Lower bounds from spin-reflection positivity for an acyclic C₁₁H₁₃ radical in the Pariser–Parr–Pople model

The molecule is C₁₁H₁₃, with the SMILES [CH2]C(=CC=CC=C)C(=C)C=C. Its 11 carbons, numbered in that order, have one π orbital each, and the 10 bonds are 1–2–…–7, 8–9, 10–11, 2–8 and 8–10. The Hamiltonian is H = −t Σ hᵢⱼ + U Σ nᵢ↑nᵢ↓ + Σ Vᵢⱼ(nᵢ − 1)(nⱼ − 1), where hᵢⱼ = Σσ (c†ᵢσ cⱼσ + h.c.) hops along a bond. Here t = 2.4 eV and U = 8 eV. The geometry is idealized as flat, with bonds of 1.4 Å and 120° angles; 8–2–3–4, 1–2–8–9, 2–3–4–5, 3–4–5–6, 4–5–6–7 and 2–8–10–11 are trans. The last sum has each pair of atoms once. At r Å apart, Vᵢⱼ is the screened form U/(2√(1 + 0.6117r²)) rounded to 0.01 eV, which at the shortest distances gives 2.70 eV at 1.40 Å, 1.87 eV at 2.42 Å and 1.66 eV at 2.80 Å.

E(M) is the lowest energy of this finite lattice model with 11 π electrons and Sᶻ = M, that is, with total spin at least M. We certify these energies and the spin gap.

Bounds are rounded outwards (lower ones down, upper ones up), unless marked ≈. Differences and percentages come from the printed numbers, and errors marked < are rounded up.

Atoms 1, 3, 5, 7, 8 and 11 form one sublattice, against five in the other, and we start from half the difference, M = 1/2. Exchange particles and holes for the down spins, with a sign on one sublattice. A state becomes a 462×462 matrix W, indexed by the occupations a of six up electrons and b of six down holes. H acts as L(W) = TW + WT + D∘W, where T is the spinless hopping, ∘ multiplies entries, and D(a, b) = ½Σᵢⱼ Vᵢⱼ(aᵢ − bᵢ)(aⱼ − bⱼ) with Vᵢᵢ = 8 eV. Moving one electron from atom 1 to 2 costs D = 8 − 2.7 = 5.3 eV. The matrix V has no eigenvalue below 4.63 eV, so the cross term −a·Vb is minus a Gram matrix.

Replacing a Hermitian W by |W| can't raise that term and changes no other, so some lowest state has W₀ ⪰ 0 (Lieb). If W ≻ 0 and L(W) ⪰ eW, then E(1/2) tr(W₀W) = tr(W₀L(W)) ≥ e tr(W₀W). This matrix form of Barta's bound needs only 462×462 factorizations for 213,444 amplitudes. The Hückel levels are ±5.094, ±4.104, ±3.057, ±1.963, ±1.269 and 0 eV. W = 1 has L(W) = 2T, so the lowest six give e ≈ 2×(−15.487) = −30.974 eV. The best determinant found gives −17.24302 eV and a converged Lanczos vector −19.30355 eV. Errors below are measured from the latter, as shares of the correlation energy between the two, 2.06053 eV.

The matrix exp(−βT) is a projected spin-density-wave state, and multiplying its entries by exp(−gD), a Jastrow factor, keeps it positive (β and g are in 1/eV). With tr W² = 1 and δ = 10⁻⁷ added to the diagonal, the largest e and the Rayleigh quotient bracket E(1/2) (a dash is below −100):

β | g = 0 | g = 0.02 | g = 0.05 | g = 0.07 | g = 0.1
0.2 | [−21.8, −15.4] | [−22.3, −14.8] | [−23.0, −13.7] | [−23.6, −12.9] | [−24.3, −11.6]
0.4 | [–, −17.6] | [−52, −17.9] | [−20.6, −17.9] | [−20.8, −17.5] | [−21.6, −16.7]
0.5 | [–, −17.6] | [−81, −18.1] | [−25.1, −18.47] | [−20.19, −18.36] | [−21.0, −17.7]
1 | [–, −16.7] | [–, −17.6] | [−52, −18.63] | [−37, −18.94] | [−27.5, −18.93]
2 | [–, −16.2] | [–, −17.2] | [−83, −18.36] | [−64, −18.76] | [−48, −18.90]
5 | [–, −16.1] | [–, −17.2] | [–, −18.2] | [–, −18.70] | [–, −18.85]

The best lower bound here, at β = 0.5 and g = 0.07, errs by 43%, and the best upper bound, at β = 1 and g = 0.07, by 18%. The latter state's own lower bound is worse than that of W = 1. Lanczos vectors grown from W = 1 needn't be positive, so δ is tuned for their lower bounds.

steps | least eigenvalue of W | δ | E(1/2) ≥ | error | E(1/2) ≤ | error
4 | −0.04 | 0.1 | −24.02 | 229% | −15.738 | 173%
8 | −0.01 | 0.1 | −21.46 | 105% | −18.786 | 25%
12 | −0.02 | 0.3 | −25.12 | 282% | −19.219 | 4.1%
16 | −0.004 | 0.03 | −24.62 | 258% | −19.2966 | 0.34%
24 | −9×10⁻⁵ | 3×10⁻⁴ | −20.74 | 70% | −19.30347 | 0.0039%
32 | −2×10⁻⁵ | 10⁻⁴ | −19.77 | 23% | −19.30355 | <0.0005%

After 96 Lanczos steps, W's eigenvalues begin 0.850, 0.263, 0.224, 0.191 and 0.164, and six of the 462 are below 10⁻⁷. With δ = 10⁻⁹ it proves −19.30357 ≤ E(1/2) ≤ −19.30355 eV, in 2.5 s. Other sectors go the same way.

M | size of W | free electrons | E(M) ≥ | E(M) ≤ | E(M) − E(M − 1)
1/2 | 462 | −30.974 | −19.3036 | −19.3035 | –
3/2 | 330 | −28.436 | −17.7110 | −17.7109 | [1.5925, 1.5927]
5/2 | 165 | −24.510 | −15.1976 | −15.1975 | [2.5133, 2.5135]
7/2 | 55 | −18.396 | −11.3899 | −11.3898 | [3.8076, 3.8078]
9/2 | 11 | −10.188 | −6.3810 | −6.3809 | [5.0088, 5.0090]
11/2 | 1 | 0.000 | 0.0000 | 0.0000 | [6.3809, 6.3810]

So the ground state is a doublet, and the lowest state of higher spin is 1.5925 to 1.5927 eV above it, against 2.538 eV for free electrons.